LiHe⁴⁺ at a bond length of 0.6, 2sσ state: a lower bound for an excited state, by cutting at its nodes

An electron moves around two fixed nuclei on the z axis: A, of charge 3, at z = −0.3, and B, of charge 2, at z = 0.3. Its distances are a from A and b from B. In atomic units, without the constant Coulomb energy between A and B,
  H = −∇²/2 + V, with V = −3/a − 2/b.
Use the prolate spheroidal coordinates λ = 5(a + b)/3 and μ = 5(a − b)/3, and let p = λ² − μ², so that λ ≥ 1, −1 ≤ μ ≤ 1 and V = 10μ/(3p) − 50λ/(3p). The eigenfunctions with angular momentum 0 about the axis can be taken to be a function of λ times a function of μ. E is the energy of the one with one node in λ and no nodes in μ, named here by its united-atom limit. Numerically, E ≈ −2.46352 (computed). The task is to prove E ≥ −2.465 without a basis set.

On functions of λ and μ, 0.18p(H + 2.465) acts as the sum of
  L = −(λ² − 1)∂²/∂λ² − 2λ∂/∂λ + 0.4437λ² − 3λ and
  M = −(1 − μ²)∂²/∂μ² + 2μ∂/∂μ + 0.6μ − 0.4437μ².
Let F be L's eigenvalue with one node, and G be M's with no nodes. If −2.465 is replaced by a higher energy, F + G falls, because p > 0, and it vanishes at E. So the claim is that F + G ≥ 0. Numerically F ≈ 0.21818 and G ≈ −0.21546, so the two lower bounds can afford to lose 0.00272 between them.

To bound an eigenvalue with n nodes, cut the range at any n points. Vanishing there is n conditions, so by the min–max principle the eigenvalue is at least the lowest of the pieces' own lowest eigenvalues, for functions that vanish at the cuts. Nothing is lost if the cuts are at the true nodes. By Barta's inequality, a piece's lowest eigenvalue is at least the infimum of w = Lφ/φ, or Mφ/φ, for any smooth φ that is positive inside it. Take φ to be exp(−S) times a factor that vanishes at the cuts, with separate coefficients in S on each piece. Each round works on one variable, and first tries moving its cuts, if any are free to move. If there are none, or that wins back too little of the loss, it adds a term instead. The terms to try are drawn at random from a short list, with some constants sized from the computed mean of λ on its outermost piece. They are judged by the total over the pieces, since moving the cuts can share out a gain. Optimized values are only computed. The losses come from the printed numbers, as does the final percentage, which is rounded up.

A hydrogen-like 2s orbital with this energy has its radial node at r ≈ 0.450. At that distance from the axis in the midplane, λ = √(1 + 100r²/9), so first cut at λ = 1.8. With only λ in S, some piece has no bound (computed), so include ln(λ) too.
On 1 ≤ λ ≤ 1.8, with φ = (1.8 − λ) exp(−αλ − β ln(λ)),
  w = −β(λ² − 1)/λ² + 2β + (2α − 3)λ + 0.4437λ² − 2β(λ² − 1)/(λ(1.8 − λ)) − 2α(λ² − 1)/(1.8 − λ) + 2λ/(1.8 − λ) − (β/λ + α)²(λ² − 1).
The best choice is α ≈ 0.806 and β ≈ −0.025, for which inf w ≈ 1.51.
On λ ≥ 1.8, with φ = (λ − 1.8) exp(−αλ − β ln(λ)),
  w = −β(λ² − 1)/λ² + 2β + (2α − 3)λ + 0.4437λ² + 2β(λ² − 1)/(λ(λ − 1.8)) + 2α(λ² − 1)/(λ − 1.8) − 2λ/(λ − 1.8) − (β/λ + α)²(λ² − 1).
The best choice is α ≈ 0.541 and β ≈ 0.473, for which inf w ≈ −1.31.

μ needs no cut.
On −1 ≤ μ ≤ 1, with φ = exp(−αμ),
  w = −α²(1 − μ²) + (0.6 − 2α)μ − 0.4437μ².
The best choice is α ≈ 0.300, for which inf w ≈ −0.444.

Round 1. The bounds lose 1.5 on F and 0.23 on G, so work on F. The lowest piece is λ ≥ 1.8. A piece's level rises as it shrinks, so adjust the cut numerically, towards equal bounds. Rounded, the new cut is at λ = 2.176, and inf w on the pieces is 0.2042 and 0.2046.

Round 2. The bounds lose 0.014 on F and 0.23 on G, so work on G. The best S is about 0.3μ, for which w is −0.38, −0.18, −0.09, −0.15 and −0.32 at μ = −0.9, −0.5, 0, 0.4 and 0.8. Try another term in S:
  term | inf w
  1/(2 − μ) | −0.282
  ln(1 + μ²) | −0.269
  ln(2 − μ) | −0.249
  μ⁶ | −0.344
  μ³ | −0.444
Keep ln(2 − μ), so that S = αμ + β ln(2 − μ).

Round 3. The bounds lose 0.014 on F and 0.034 on G, so work on G. The best S is about 0.5808μ + 0.55 ln(2 − μ), for which w is −0.237, −0.214, −0.231, −0.248 and −0.143 at μ = −0.9, −0.5, 0, 0.4 and 0.8. Try another term in S:
  term | inf w
  ln(1 + μ²) | −0.2365
  1/(2 + μ) | −0.2321
  ln(2 + μ) | −0.2288
  μ² | −0.2197
  1/(2 − μ) | −0.2233
Keep μ², so that S = αμ + β ln(2 − μ) + γμ².

Round 4. The bounds lose 0.014 on F and 0.0042 on G, so work on F. An attempt to move the cut gains little. The piece whose bound is furthest below its own computed level is λ ≥ 2.176, where the best S is about 0.6534λ − 0.154 ln(λ), for which w is 0.276, 0.241, 0.205, 0.559 and 3.393 at λ = 2.3, 3.3, 5.2, 9.9 and 19.2. Try another term in S:
  term | inf w on each piece
  ln(5 + λ) | 0.2079, 0.2212
  1/λ | 0.2082, 0.2303
  λ² | 0.2076, 0.2046
  ln(1 + λ) | 0.2085, 0.2312
  1/(5 + λ) | 0.2081, 0.2308
On the unbounded piece, λ² or λ³ would send w to −∞, so neither is ever used there, and the last entry in such a row is just the old bound.
Keep ln(1 + λ), which has the highest total, so that S = αλ + β ln(λ) + γ ln(1 + λ).

Round 5. The bounds lose 0.0097 on F and 0.0042 on G, so work on F. The lowest piece is 1 ≤ λ ≤ 2.176. A piece's level rises as it shrinks, so adjust the cut numerically, towards equal bounds. Rounded, the new cut is at λ = 2.17218, and inf w on the pieces is 0.21795 and 0.21794.

Round 6. The bounds lose 0.00024 on F and 0.0042 on G, so work on G. The best S is about 0.38929μ + 0.146 ln(2 − μ) − 0.0385μ², for which w is −0.2142, −0.2191, −0.2135, −0.2174 and −0.2131 at μ = −0.9, −0.5, 0, 0.4 and 0.8. Try another term in S:
  term | inf w
  μ⁴ | −0.21689
  μ⁶ | −0.21803
  ln(2 + μ) | −0.21720
Keep μ⁴, so that S = αμ + β ln(2 − μ) + γμ² + δμ⁴.

The bounds are now about 0.21794 and −0.21689, whose sum is safely positive. So it is enough to prove F ≥ 0.2174 and G ≥ −0.2174. On each piece, try subsets of the terms, and keep the fewest that leave room for rounding. Round their coefficients one at a time, optimizing the rest again. With these rounded coefficients, each piece's inequality is one for a polynomial on an interval, and is proved by Bernstein subdivision:
  1 ≤ λ ≤ 2.17218: φ = (2.17218 − λ) exp(−S) with S = 0.669λ − 0.27 ln(1 + λ) gives w ≥ 0.2174
  λ ≥ 2.17218: φ = (λ − 2.17218) exp(−S) with S = 0.6661λ − 0.0136 ln(λ) − 0.24 ln(1 + λ) gives w ≥ 0.2174
  −1 ≤ μ ≤ 1: φ = exp(−S) with S = 0.378μ + 0.122 ln(2 − μ) − 0.042μ² + 0.002μ⁴ gives w ≥ −0.2174
Hence F + G ≥ 0, and E ≥ −2.465, which is within 0.061% of the computed E.